Handy–Bessis bounds for the well cosh 4x + 8 cosh 3x

A particle on the whole line has H = ½p² + V, with V = cosh 4x + 8 cosh 3x and ħ = m = 1. Bound the lowest level, E₀.

Bounds, including derived ones, are rounded outwards (lower ones down, upper ones up). Widths and widening factors come from the printed numbers.

In z = eˣ the potential is 0.5z⁴ + 4z³ + 4z⁻³ + 0.5z⁻⁴, and a prime is d/dx = z d/dz. The lowest state has no node, so μₜ = ∫zᵗψ dx are the moments of a positive measure. For a test function h, (H − E)h = R with
  R = −0.5h″ + (0.5z⁴ + 4z³ + 4z⁻³ + 0.5z⁻⁴ − E)h.
At E = E₀, ∫Rψ dx = 0. Taking h = zᵗ for any integer t gives
  0.5μₜ₊₄ + 4μₜ₊₃ − [0.5t² + E]μₜ + 4μₜ₋₃ + 0.5μₜ₋₄ = 0
With μ₀ = 1 and μ₋ₜ = μₜ, in terms of E, μ₁, μ₂ and μ₃,
  μ₄ = E − 8μ₃
  μ₅ = −8E + μ₁ + 2Eμ₁ − 8μ₂ + 63μ₃
  μ₆ = 64E − 16μ₁ − 16Eμ₁ + 67μ₂ + 2Eμ₂ − 504μ₃
  μ₇ = −8 − 512E + 127μ₁ + 128Eμ₁ − 536μ₂ − 16Eμ₂ + 4041μ₃ + 2Eμ₃
  μ₈ = 63 + 4112E + 2E² − 1024μ₁ − 1024Eμ₁ + 4288μ₂ + 128Eμ₂ − 32456μ₃ − 32Eμ₃

Their Hankel matrix must be positive, also when weighted by z. Where that fails, some h has R > 0, which the integral above forbids at E₀. At E = 12,
  h = z² − 4.8z + 7.86 − 4.8z⁻¹ + z⁻²
  h″ = 4z² − 4.8z − 4.8z⁻¹ + 4z⁻²
  R = 0.5z⁶ + 1.6z⁵ − 15.27z⁴ + 29.04z³ − 32.7z² + 64z − 94.32 + 64z⁻¹ − 32.7z⁻² + 29.04z⁻³ − 15.27z⁻⁴ + 1.6z⁻⁵ + 0.5z⁻⁶
R is positive for z > 0, with minimum 0.020 at z ≈ 1.00. As h > 0 too, the local energy E + R/h exceeds E, and E₀ > 12 (Barta).
At E = 13.96,
  h = z⁶ − 16.4z⁵ + 118.5z⁴ − 495.4z³ + 1323.96z² − 2362.016z + 2861.2714 − 2362.016z⁻¹ + 1323.96z⁻² − 495.4z⁻³ + 118.5z⁻⁴ − 16.4z⁻⁵ + z⁻⁶
  h″ = 36z⁶ − 410z⁵ + 1896z⁴ − 4458.6z³ + 5295.84z² − 2362.016z − 2362.016z⁻¹ + 5295.84z⁻² − 4458.6z⁻³ + 1896z⁻⁴ − 410z⁻⁵ + 36z⁻⁶
  R = 0.5z¹⁰ − 4.2z⁹ − 6.35z⁸ + 226.3z⁷ − 1351.58z⁶ + 4548.776z⁵ − 10619.6883z⁴ + 19413.1616z³ − 29981.5856z² + 39668.69136z − 43788.048744 + 39668.69136z⁻¹ − 29981.5856z⁻² + 19413.1616z⁻³ − 10619.6883z⁻⁴ + 4548.776z⁻⁵ − 1351.58z⁻⁶ + 226.3z⁻⁷ − 6.35z⁻⁸ − 4.2z⁻⁹ + 0.5z⁻¹⁰
R is positive for z > 0, with minimum 9.1×10⁻⁴ at z ≈ 0.691 and 1.45. Also h > 0, so E₀ > 13.96.
At E = 16,
  h = z³ − 7.6z² + 22.4z − 31.8 + 22.4z⁻¹ − 7.6z⁻² + z⁻³
  h″ = 9z³ − 30.4z² + 22.4z + 22.4z⁻¹ − 30.4z⁻² + 9z⁻³
  R = 0.5z⁷ + 0.2z⁶ − 19.2z⁵ + 73.7z⁴ − 136.5z³ + 222.6z² − 399.5z + 516.8 − 399.5z⁻¹ + 222.6z⁻² − 136.5z⁻³ + 73.7z⁻⁴ − 19.2z⁻⁵ + 0.2z⁻⁶ + 0.5z⁻⁷
R is positive for z > 0, with minimum 0.038 at z ≈ 0.707 and 1.41. Here h changes sign at z ≈ 0.552 and 1.81. Kept only where h < 0, so that hR < 0, the test function is a trial state of energy below E, so E₀ < 16.
At E = 14.14,
  h = z⁵ − 13z⁴ + 73z³ − 230.95z² + 451.08z − 562.512 + 451.08z⁻¹ − 230.95z⁻² + 73z⁻³ − 13z⁻⁴ + z⁻⁵
  h″ = 25z⁵ − 208z⁴ + 657z³ − 923.8z² + 451.08z + 451.08z⁻¹ − 923.8z⁻² + 657z⁻³ − 208z⁻⁴ + 25z⁻⁵
  R = 0.5z⁹ − 2.5z⁸ − 15.5z⁷ + 176.525z⁶ − 724.9z⁵ + 1810.884z⁴ − 3385.228z³ + 5420.378z² − 7542.6112z + 8524.91968 − 7542.6112z⁻¹ + 5420.378z⁻² − 3385.228z⁻³ + 1810.884z⁻⁴ − 724.9z⁻⁵ + 176.525z⁻⁶ − 15.5z⁻⁷ − 2.5z⁻⁸ + 0.5z⁻⁹
R is positive for z > 0, with minimum 0.0021 at z ≈ 0.798 and 1.25. Here h changes sign at z ≈ 0.486 and 2.06, so E₀ < 14.14.
The table has the best bounds found as more moments are used, each with an exactly checked h. Diagonalization guides the search for E. The interval's width is relative to the first excitation energy, E₁ − E₀ ≈ 10.5.

moments | matrix size | E₀ | width | seconds
z⁻⁴ to z⁴ | 5 | ≥ 8.9 | — | 0.02
z⁻⁵ to z⁵ | 6 | ≥ 8.9 | — | 0.03
z⁻⁶ to z⁶ | 7 | ≥ 12.2 | — | 0.03
z⁻⁷ to z⁷ | 8 | [12.2, 15.3] | 0.30 | 0.03
z⁻⁸ to z⁸ | 9 | [13.69, 15.3] | 0.15 | 0.04
z⁻¹⁰ to z¹⁰ | 11 | [13.967, 14.10] | 0.013 | 0.07
z⁻¹² to z¹² | 13 | [13.9930, 14.002] | 8.6×10⁻⁴ | 0.1
z⁻¹⁴ to z¹⁴ | 15 | [13.994515, 13.99480] | 2.7×10⁻⁵ | 0.2
z⁻¹⁶ to z¹⁶ | 17 | [13.9945416, 13.9945468] | 5.0×10⁻⁷ | 0.2

With moments from z⁻¹⁰ to z¹⁰: leaving out the matrix weighted by z widens the interval to [11.7, 15.8], by a factor of 31.

Let E* be the lowest level for V = cosh 4x + 4 cosh 3x. With test functions h,
  R = −0.5h″ + (0.5z⁴ + 2z³ + 2z⁻³ + 0.5z⁻⁴ − E)h
  0.5μₜ₊₄ + 2μₜ₊₃ − [0.5t² + E]μₜ + 2μₜ₋₃ + 0.5μₜ₋₄ = 0
  μ₄ = E − 4μ₃
  μ₅ = −4E + μ₁ + 2Eμ₁ − 4μ₂ + 15μ₃
  μ₆ = 16E − 8μ₁ − 8Eμ₁ + 19μ₂ + 2Eμ₂ − 60μ₃
At E = 8.6,
  h = z⁴ − 11z³ + 49.7z² − 118z + 157.2 − 118z⁻¹ + 49.7z⁻² − 11z⁻³ + z⁻⁴
  h″ = 16z⁴ − 99z³ + 198.8z² − 118z − 118z⁻¹ + 198.8z⁻² − 99z⁻³ + 16z⁻⁴
  R = 0.5z⁸ − 3.5z⁷ + 2.85z⁶ + 40.4z⁵ − 174z⁴ + 399.5z³ − 737.97z² + 1169.7z − 1394.92 + 1169.7z⁻¹ − 737.97z⁻² + 399.5z⁻³ − 174z⁻⁴ + 40.4z⁻⁵ + 2.85z⁻⁶ − 3.5z⁻⁷ + 0.5z⁻⁸
R is positive for z > 0, with minimum 0.040 at z ≈ 1.00. Also h > 0, so E* > 8.6.
At E = 9,
  h = z⁵ − 14z⁴ + 84z³ − 280.75z² + 569.75z − 720.944 + 569.75z⁻¹ − 280.75z⁻² + 84z⁻³ − 14z⁻⁴ + z⁻⁵
  h″ = 25z⁵ − 224z⁴ + 756z³ − 1123z² + 569.75z + 569.75z⁻¹ − 1123z⁻² + 756z⁻³ − 224z⁻⁴ + 25z⁻⁵
  R = 0.5z⁹ − 5z⁸ + 14z⁷ + 27.625z⁶ − 298.125z⁵ + 1017.028z⁴ − 2291.013z³ + 4089.375z² − 5959.625z + 6810.496 − 5959.625z⁻¹ + 4089.375z⁻² − 2291.013z⁻³ + 1017.028z⁻⁴ − 298.125z⁻⁵ + 27.625z⁻⁶ + 14z⁻⁷ − 5z⁻⁸ + 0.5z⁻⁹
R is positive for z > 0, with minimum 0.0052 at z ≈ 0.798 and 1.25. Here h changes sign at z ≈ 0.428 and 2.34, so E* < 9.
Moments from z⁻¹⁶ to z¹⁶ put E* in [8.930055, 8.9300625], and E* − E₀ in [−5.0644918, −5.0644791].